A lower bound worked in full for methyl nitrite (CH₃ONO) with C–O1 at 1.7 Å, (4e, 4o)

The model geometry is Cs, with these bond lengths in Å: C–O1 1.42; N–O1 1.33; N–O2 1.20; C–H1 1.09; C–H2, C–H3 1.09. Angles: N–O1–C 119°, O2–N–O1 117°, H1–C–O1 106°, H2–C–O1 110°. Dihedrals: H2–C–O1–N −60°, O2–N–O1–C 0°, N–O1–C–H1 180°. From there C–O1 is set to 1.7 Å, the pieces moving rigidly. H is the Coulomb Hamiltonian of 4 electrons in the 4 natural orbitals of a ¹A′ CASSCF/cc-pVDZ solution, with 14 inner orbitals (12 a′, 2 a″) kept full.

Orbitals (Cs labels; main atomic weights):
1 (a′): σ(C–O1); O1 2p 63%, C 2p 29%
2 (a″): π(N–O2); O2 2p 62%, N 2p 33%
3 (a″): π*(N–O2); N 2p 55%, O2 2p 37%
4 (a′): σ*(C–O1); C 2p 50%, O1 2p 27%

With E_pq = Σ_σ a†_pσ a_qσ, and leaving out the constant energy of the nuclei and inner orbitals, H = Σ h_pq E_pq + ½ Σ (pq|rs)(E_pq E_rs − δ_qr E_ps). The integrals below, rounded to whole millihartrees (mEh), define this finite model, whose lower bounds say nothing about the continuum. Those not related to them by permutation symmetry are zero.
h₁₁ = −1797, h₂₂ = −1702, h₃₃ = −1362, h₄₄ = −1188, h₁₄ = −195, h₂₃ = 7
(11|11) = 634, (22|22) = 586, (33|33) = 610, (44|44) = 658, (11|22) = 273, (11|33) = 299, (11|44) = 619, (22|33) = 577, (22|44) = 254, (33|44) = 276
(12|12) = 2, (13|13) = 3, (14|14) = 198, (23|23) = 192, (24|24) = 1, (34|34) = 2
(11|14) = 105, (11|23) = 49, (12|13) = 2, (12|24) = 1, (12|34) = 2, (13|24) = 2, (13|34) = 2, (14|22) = 40, (14|23) = 29, (14|33) = 56, (14|44) = 52, (22|23) = −88, (23|33) = −36, (23|44) = 40, (24|34) = 2

Enclose its lowest singlet energy E by a trial state and a certificate short enough to check.

Energy bounds are rounded outwards (lower ones down, upper ones up), and floors on eigenvalues and the certificate's constant are rounded down. Gaps come from the printed energies.

The determinant Φ with occupations |2200⟩ has E₀ = 2h₁₁ + 2h₂₂ + (11|11) + (22|22) + 4(11|22) − 2(12|12) = −4690. These orthogonal functions have its spin:
E₃₂²Φ/2, with coupling to Φ (23|23) = 192, lies −2h₂₂ + 2h₃₃ − (22|22) + (33|33) − 4(11|22) + 4(11|33) + 2(12|12) − 2(13|13) = 806 above it
E₄₁²Φ/2, with coupling to Φ (14|14) = 198, lies −2h₁₁ + 2h₄₄ − (11|11) + (44|44) − 4(11|22) + 4(22|44) + 2(12|12) − 2(24|24) = 1168 above it
E₃₁²E₄₂²Φ/4, with coupling to Φ 0
On Φ and these, H − E₀ has the lower triangle [0; 192, 806; 198, 0, 1168; 0, 198, 192, 1958]. The coefficients 1, −0.23, −0.16, 0.04 give E ≤ −4690 − 82.1098/1.0801 ≤ −4766.02. Full CI, which is numerically exact, gives E ≤ −4767.058, so the correlation energy E₀ − E is 77.058 mEh.

On 4 electrons, H is a sum over pairs of K = (h + h′)/3 + v, where h and h′ act on the pair's two electrons and v is their repulsion. A singlet has on average 3 singlet and 3 triplet pairs. Each costs at least K's lowest eigenvalue for its spin (the D condition). The normalized pair 11 has 2×(−1797)/3 + 634 = −564.0, and 12 has (−1797 − 1702)/3 + 273 ± 2. Here are K's blocks, as rounded lower triangles, each with a floor on its eigenvalues that was proved by exact elimination.
Singlet 11, 14, 22, 23, 33, 44: [−564.0; 56.6, −178.0; 2.0, 1.4, −548.7; 2.8, 4.0, −121.2, −252.3; 3.0, 2.8, 192.0, −47.6, −298.0; 198.0, −18.4, 1.0, 2.8, 2.0, −134.0] ≥ −670.4
Singlet 12, 13, 24, 34: [−891.3; 53.3, −751.0; −24.0, 31.0, −708.3; 31.0, −7.0, 44.3, −572.0] ≥ −918.9
Triplet 12, 13, 24, 34: [−895.3; 49.3, −757.0; 26.0, −27.0, −710.3; −27.0, 11.0, 40.3, −576.0] ≥ −920.2
Triplet 14: −574.0
Triplet 23: at least −636.4
So E ≥ −3×918.9 − 3×920.2 = −5517.3, a gap of 974% of the correlation energy.

Holes give the Q condition. The full shell has the Fock elements F₁₁ = −1797 + 634 + 2×273 − 2 + 2×299 − 3 + 2×619 − 198 = 1016, F₂₂ = −1702 + 586 + 2×273 − 2 + 2×577 − 192 + 2×254 − 1 = 897, F₃₃ = −1362 + 610 + 2×299 − 3 + 2×577 − 192 + 2×276 − 2 = 1355, F₄₄ = −1188 + 658 + 2×619 − 198 + 2×254 − 1 + 2×276 − 2 = 1567, F₁₄ = 151 and F₂₃ = 57, and the energy tr(h + F) = −1214. Its 4 holes have −F for h and the same repulsion, and form 3 singlet and 3 triplet pairs.
Singlet 11, 14, 22, 23, 33, 44: [−43.3; 77.3, −44.0; 2.0, 1.4, −12.0; 2.8, 4.0, −151.3, 18.3; 3.0, 2.8, 192.0, −77.8, −293.3; 198.0, 2.4, 1.0, 2.8, 2.0, −386.7] ≥ −479.2
Singlet 12, 13, 24, 34: [−362.7; 32.0, −488.3; −9.3, 31.0, −566.3; 31.0, 7.7, 23.0, −696.0] ≥ −703.0
Triplet 12, 13, 24, 34: [−366.7; 28.0, −494.3; 11.3, −27.0, −568.3; −27.0, −3.7, 19.0, −700.0] ≥ −705.1
Triplet 14: −440.0
Triplet 23: at least −365.7
So E ≥ −1214 − 3×703.0 − 3×705.1 = −5438.3, a gap of 871%.

Subtracting squares first does better. Let γ_pq = ⟨E_pq⟩ and Γ_pq,rs = Σ_στ ⟨a†_pσ a†_qτ a_sτ a_rσ⟩ = Γ_qp,sr = Γ_rs,pq in a real state, so that ⟨H⟩ = Σ h_pq γ_pq + ½ Σ (pr|qs) Γ_pq,rs. ‖B‖² is ⟨B†B⟩ summed over any spin components, P†_pq = a†_p↑a†_q↓ + a†_q↑a†_p↓ (one term if p = q), and σ_pq = a†_p σ a_q with Pauli's matrices.
s₁ = ‖P†₁₁ + 0.22P†₁₄ + 0.17P†₄₄‖² = 1.1257 − 1.0484γ₁₁ − 0.0773γ₄₄ − 0.5148γ₁₄ + 0.5Γ₁₁,₁₁ + 0.0484Γ₁₄,₁₄ + 0.0484Γ₁₄,₄₁ + 0.01445Γ₄₄,₄₄ + 0.44Γ₁₁,₁₄ + 0.17Γ₁₁,₄₄ + 0.0748Γ₁₄,₄₄
s₂ = ‖P†₂₂ − 0.71P†₂₃ + 0.22P†₃₃‖² = 2.0566 − 1.5041γ₂₂ − 0.5525γ₃₃ + 1.7324γ₂₃ + 0.5Γ₂₂,₂₂ + 0.5041Γ₂₃,₂₃ + 0.5041Γ₂₃,₃₂ + 0.0242Γ₃₃,₃₃ − 1.42Γ₂₂,₂₃ + 0.22Γ₂₂,₃₃ − 0.3124Γ₂₃,₃₃
s₃ = ‖E₁₁ + E₄₄ − E₂₂ − 0.99E₃₃‖² = γ₁₁ + γ₂₂ + 0.9801γ₃₃ + γ₄₄ + Γ₁₁,₁₁ − 2Γ₁₂,₁₂ − 1.98Γ₁₃,₁₃ + 2Γ₁₄,₁₄ + Γ₂₂,₂₂ + 1.98Γ₂₃,₂₃ − 2Γ₂₄,₂₄ + 0.9801Γ₃₃,₃₃ − 1.98Γ₃₄,₃₄ + Γ₄₄,₄₄
s₄ = ‖σ₁₁ − 0.03σ₃₂‖² = 3γ₁₁ + 0.0027γ₂₂ − 3Γ₁₁,₁₁ − 0.0018Γ₂₃,₂₃ − 0.0009Γ₂₃,₃₂ + 0.06Γ₁₂,₁₃ + 0.12Γ₁₂,₃₁
s₅ = ‖E₂₃ + 0.23E₃₂ + 0.21E₁₄ + 0.07E₄₁‖² = 0.0049γ₁₁ + 0.0529γ₂₂ + γ₃₃ + 0.0441γ₄₄ + 0.049Γ₁₄,₄₁ + 1.0529Γ₂₃,₃₂ + 0.0294Γ₁₁,₄₄ + 0.2366Γ₁₂,₄₃ + 0.4522Γ₁₃,₄₂ + 0.46Γ₂₂,₃₃
s₆ = ‖E₁₄ + 0.17E₄₁ + 0.04E₃₂ + 0.04E₃₃‖² = 0.0289γ₁₁ + 0.0016γ₂₂ + 0.0016γ₃₃ + γ₄₄ + 0.0032γ₂₃ + 1.0289Γ₁₄,₄₁ + 0.0016Γ₂₃,₃₂ + 0.0016Γ₃₃,₃₃ + 0.34Γ₁₁,₄₄ + 0.08Γ₁₂,₄₃ + 0.0136Γ₁₃,₄₂ + 0.0936Γ₁₃,₄₃ + 0.0032Γ₂₃,₃₃
s₇ = ‖σ₂₃ − 0.23σ₃₂ − 0.02σ₄₁‖² = 0.0012γ₁₁ + 0.1587γ₂₂ + 3γ₃₃ − 0.0008Γ₁₄,₁₄ − 0.0004Γ₁₄,₄₁ − 2.1058Γ₂₃,₂₃ − 1.0529Γ₂₃,₃₂ + 0.08Γ₁₂,₃₄ + 0.04Γ₁₂,₄₃ − 0.0184Γ₁₃,₂₄ − 0.0092Γ₁₃,₄₂ + 1.38Γ₂₂,₃₃
s₈ = ‖P†₁₁ + 0.76P†₂₂‖² = 1.5776 − γ₁₁ − 0.5776γ₂₂ + 0.5Γ₁₁,₁₁ + 0.2888Γ₂₂,₂₂ + 0.76Γ₁₁,₂₂

In ⟨H⟩ − 294s₁ − 172.5s₂ − 42s₃ − 25s₄ − 127s₅ − 303s₆ − 42.7s₇ − 1.5s₈, these coefficients change:
constant: −1.1257×294 − 2.0566×172.5 − 1.5776×1.5 ≥ −688.09
γ₁₁: −1797 + 1.0484×294 − 42 − 3×25 − 0.0049×127 − 0.0289×303 − 0.0012×42.7 + 1.5 ≈ −1613.7
γ₂₂: −1702 + 1.5041×172.5 − 42 − 0.0027×25 − 0.0529×127 − 0.0016×303 − 0.1587×42.7 + 0.5776×1.5 ≈ −1497.72
γ₃₃: −1362 + 0.5525×172.5 − 0.9801×42 − 127 − 0.0016×303 − 3×42.7 ≈ −1563.44
γ₄₄: −1188 + 0.0773×294 − 42 − 0.0441×127 − 303 ≈ −1515.87
γ₁₄: −390 + 0.5148×294 ≈ −238.65
γ₂₃: 14 − 1.7324×172.5 − 0.0032×303 ≈ −285.81
Γ₁₁,₁₁: 317 − 0.5×294 − 42 + 3×25 − 0.5×1.5 = 202.25
Γ₁₂,₁₂: 273 + 2×42 = 357
Γ₁₃,₁₃: 299 + 1.98×42 = 382.16
Γ₁₄,₁₄: 619 − 0.0484×294 − 2×42 + 0.0008×42.7 ≈ 520.8
Γ₁₄,₄₁: 198 − 0.0484×294 − 0.049×127 − 1.0289×303 + 0.0004×42.7 ≈ −134.19
Γ₂₂,₂₂: 293 − 0.5×172.5 − 42 − 0.2888×1.5 ≈ 164.32
Γ₂₃,₂₃: 577 − 0.5041×172.5 − 1.98×42 + 0.0018×25 + 2.1058×42.7 ≈ 496.85
Γ₂₃,₃₂: 192 − 0.5041×172.5 + 0.0009×25 − 1.0529×127 − 0.0016×303 + 1.0529×42.7 ≈ 15.82
Γ₂₄,₂₄: 254 + 2×42 = 338
Γ₃₃,₃₃: 305 − 0.0242×172.5 − 0.9801×42 − 0.0016×303 ≈ 259.18
Γ₃₄,₃₄: 276 + 1.98×42 = 359.16
Γ₄₄,₄₄: 329 − 0.01445×294 − 42 ≈ 282.75
Γ₁₁,₁₄: 210 − 0.44×294 = 80.64
Γ₁₁,₂₂: 2 − 0.76×1.5 = 0.86
Γ₁₁,₄₄: 198 − 0.17×294 − 0.0294×127 − 0.34×303 ≈ 41.27
Γ₁₂,₁₃: 98 − 0.06×25 = 96.5
Γ₁₂,₃₁: 4 − 0.12×25 = 1
Γ₁₂,₃₄: 4 − 0.08×42.7 ≈ 0.58
Γ₁₂,₄₃: 58 − 0.2366×127 − 0.08×303 − 0.04×42.7 ≈ 2
Γ₁₃,₂₄: 4 + 0.0184×42.7 ≈ 4.79
Γ₁₃,₄₂: 58 − 0.4522×127 − 0.0136×303 + 0.0092×42.7 ≈ −3.16
Γ₁₃,₄₃: 112 − 0.0936×303 ≈ 83.64
Γ₁₄,₄₄: 104 − 0.0748×294 ≈ 82.01
Γ₂₂,₂₃: −176 + 1.42×172.5 = 68.95
Γ₂₂,₃₃: 192 − 0.22×172.5 − 0.46×127 − 1.38×42.7 ≈ 36.7
Γ₂₃,₃₃: −72 + 0.3124×172.5 − 0.0032×303 ≈ −19.08
Sharing each, unrounded, among its equal moments gives new integrals, and a new K.
Singlet 11, 14, 22, 23, 33, 44: [−671.30; 0.77, −656.58; 0.86, 1.41, −669.85; 2.83, 4.00, −18.61, −507.72; 3.00, 2.83, 36.70, −80.86, −523.94; 41.27, 1.74, 1.00, 2.83, 2.00, −445.08] ≥ −678.76
Singlet 12, 13, 24, 34: [−678.14; 1.12, −673.89; 1.23, 0.81, −665.53; 1.29, 4.04, −5.63, −665.28] ≥ −678.60
Triplet 12, 13, 24, 34: [−682.14; 0.12, −679.89; 0.77, 3.97, −667.53; −0.71, −0.04, −9.63, −669.28] ≥ −682.19
Triplet 14: at least −388.20
Triplet 23: at least −539.37
So E ≥ −688.09 − 3×678.76 − 3×682.19 = −4770.94, a gap of 5.0%, and with the short trial state −4770.94 ≤ E ≤ −4766.02.

What each square buys, with the weights optimized afresh each time:
square | E ≥ with those up to it | E ≥ with all but it
s₁ | −4992 | −4846.6
s₂ | −4913.5 | −4916.5
s₃ | −4896.8 | −4880.9
s₄ | −4833.4 | −4851.9
s₅ | −4799.8 | −4799.3
s₆ | −4782.9 | −4791.6
s₇ | −4772.8 | −4782.7
s₈ | −4770.6 | −4772.8

A semidefinite program over all squares of aa, a†a† and a†a (DQG) certifies −4767.655 (a gap of 0.77%, in 0.07 s). Adding T1 and T2′, the sums of two squares of cubic operators whose three-electron terms cancel, gives −4767.069 (a gap of 0.014%, in 0.2 s).